Closed-form bounds for a C₁₄H₁₄ non-Kekulé diradical with one hexagon in the Hubbard model

The molecule is C₁₄H₁₄, with the SMILES [CH2]C=Cc1cc([CH2])c(C=C)cc1C=C. Its 14 carbons, numbered in that order, have one π orbital each, and the 14 bonds are 1–2–…–7, 8–9–10, 11–12–13–14, 4–12, 6–8 and 8–11. The Hamiltonian is H = −t Σ hᵢⱼ + U Σ nᵢ↑nᵢ↓, where hᵢⱼ = Σσ (c†ᵢσ cⱼσ + h.c.) hops along a bond. Here t = 1 and U = 6, so energies are in units of t.

We bracket E₀, the lowest energy of this finite lattice model with 14 π electrons, from the bond graph and its spectrum. Working figures are rounded, while bounds come from interval arithmetic.

Bounds are rounded outwards (lower ones down, upper ones up), and working figures to the nearest. Gaps and percentages come from the printed bounds, and a percentage after “at least” is rounded down.

The graph is bipartite, with the eight atoms 1, 3, 5, 7, 8, 10, 12 and 14 on one sublattice and six on the other, so by Lieb's theorem the ground state has spin 1. Its adjacency matrix A has two zero eigenvalues, and the others are ±x, where y = x² solves y⁶ − 14y⁵ + 73y⁴ − 181y³ + 223y² − 128y + 27 = 0. So x = 2.35320, 1.79733, 1.52653, 1.27352, 0.86074 and 0.73420. Dropping the repulsion gives E₀ ≥ −2Σx ≥ −17.092.

At half filling the repulsion equals 3Σ(nᵢ − 1)². Give each atom all of its repulsion and half of each hop. Its d neighbours act as one orbital with hopping √d/2, so that star's lowest energy is 1.5 − √(2.25 + d). With four of degree 1, six of degree 2 and four of degree 3, E₀ ≥ −4×0.3028 − 6×0.5616 − 4×0.7913 = −7.7460.

Langer and Mattis's bound splits H − 21 by spin, into two copies of Tσ + 1.5Σsᵢ(nᵢσ − ½), where Tσ is one spin's hopping and sᵢ = 2nᵢ,−σ − 1 = ±1 is conserved. With s the diagonal matrix of those signs, each is at least −½tr√(A² + 2.25 − 1.5(As + sA)). Changing sign on one sublattice reverses only the last term, so by concavity it can be dropped:
E₀ ≥ 21 − tr√(A² + 2.25) ≈ 21 − 2(2.7906 + 2.3410 + 2.1402 + 1.9677 + 1.7294 + 1.6700) − 2×1.5 = −7.2778, and the certified bound is E₀ ≥ −7.278.

Counting closed walks avoids the eigenvalues. From tr A² = 28, Jensen's inequality gives E₀ ≥ 21 − 14√(2 + 2.25) ≥ −7.862. The graph has 14 bonds, 18 two-bond paths, 23 three-bond paths, four three-armed stars and one 6-cycle, so tr A⁴ = 2×14 + 4×18 = 100 and tr A⁶ = 2×14 + 12×18 + 6×23 + 12×4 + 12×1 = 442. The Gauss rule with these moments of y = x² has nodes at the roots of 14y² − 77y + 54, 0.825 and 4.675, with weights 9.727 and 4.273. It can only overestimate √(y + 2.25), whose fourth derivative is negative, so E₀ ≥ −7.302, which recovers 96% of the 0.584 that Jensen lost.

For upper bounds, let the two spins fill the negative levels of −A with opposite staggered potentials ±Δ. At Δ = 2.7, with ω = √(x² + Δ²), each eigenvalue ±x contributes −x²/ω to the hopping energy and Δ/ω to the total staggered moment.

x | eigenvalues | ω | x²/ω | Δ/ω
2.35320 | 2 | 3.5816 | 1.5461 | 0.7539
1.79733 | 2 | 3.2435 | 0.9960 | 0.8324
1.52653 | 2 | 3.1017 | 0.7513 | 0.8705
1.27352 | 2 | 2.9853 | 0.5433 | 0.9044
0.86074 | 2 | 2.8339 | 0.2614 | 0.9528
0.73420 | 2 | 2.7980 | 0.1927 | 0.9650
0.00000 | 2 | 2.7000 | 0.0000 | 1.0000

The hopping energy is −8.5816, and the moment per atom is m = 0.89700. Each atom's double occupancy is (1 − mᵢ²)/4, and uneven moments only lower the total, so this spin-density wave's repulsion is at most 21(1 − m²) ≈ 4.1032, and E₀ ≤ −4.478. A self-consistent unrestricted determinant reaches −4.505, with |n↑ − n↓| = 0.95 (7), 0.94 (1, 10, 14), 0.89 (2, 3, 5, 9, 11, 13) and 0.84 (4, 6, 8, 12) on the atoms in brackets.

A product of singlets puts the six-electron ground state on the hexagon {4, 5, 6, 8, 11, 12} (at most −2.6485) and the two-electron one on 2–3, 9–10 and 13–14 (3 − √13 = −0.6056 each), and leaves one electron on each of atoms 1 and 7. The other five bonds average to zero, so E₀ ≤ −4.465.

With the unrestricted determinant, −7.278 ≤ E₀ ≤ −4.505, a gap of 62% of that state's binding energy from separate atoms. A matrix-product state of bond dimension 200 reaches −5.775, so at least 45% of that gap is on the upper side. The ground state is also a trial state at any other U′, with energy E₀ + (U′ − 6)D, where D = Σ⟨nᵢ↑nᵢ↓⟩. Langer and Mattis's bound is −11.368 at U′ = 2.5 and −3.874 at U′ = 13.5, so (−3.874 + 5.775)/7.5 ≤ D ≤ (−5.775 + 11.368)/3.5. The mean double occupancy D/14 therefore lies between 0.018 and 0.115.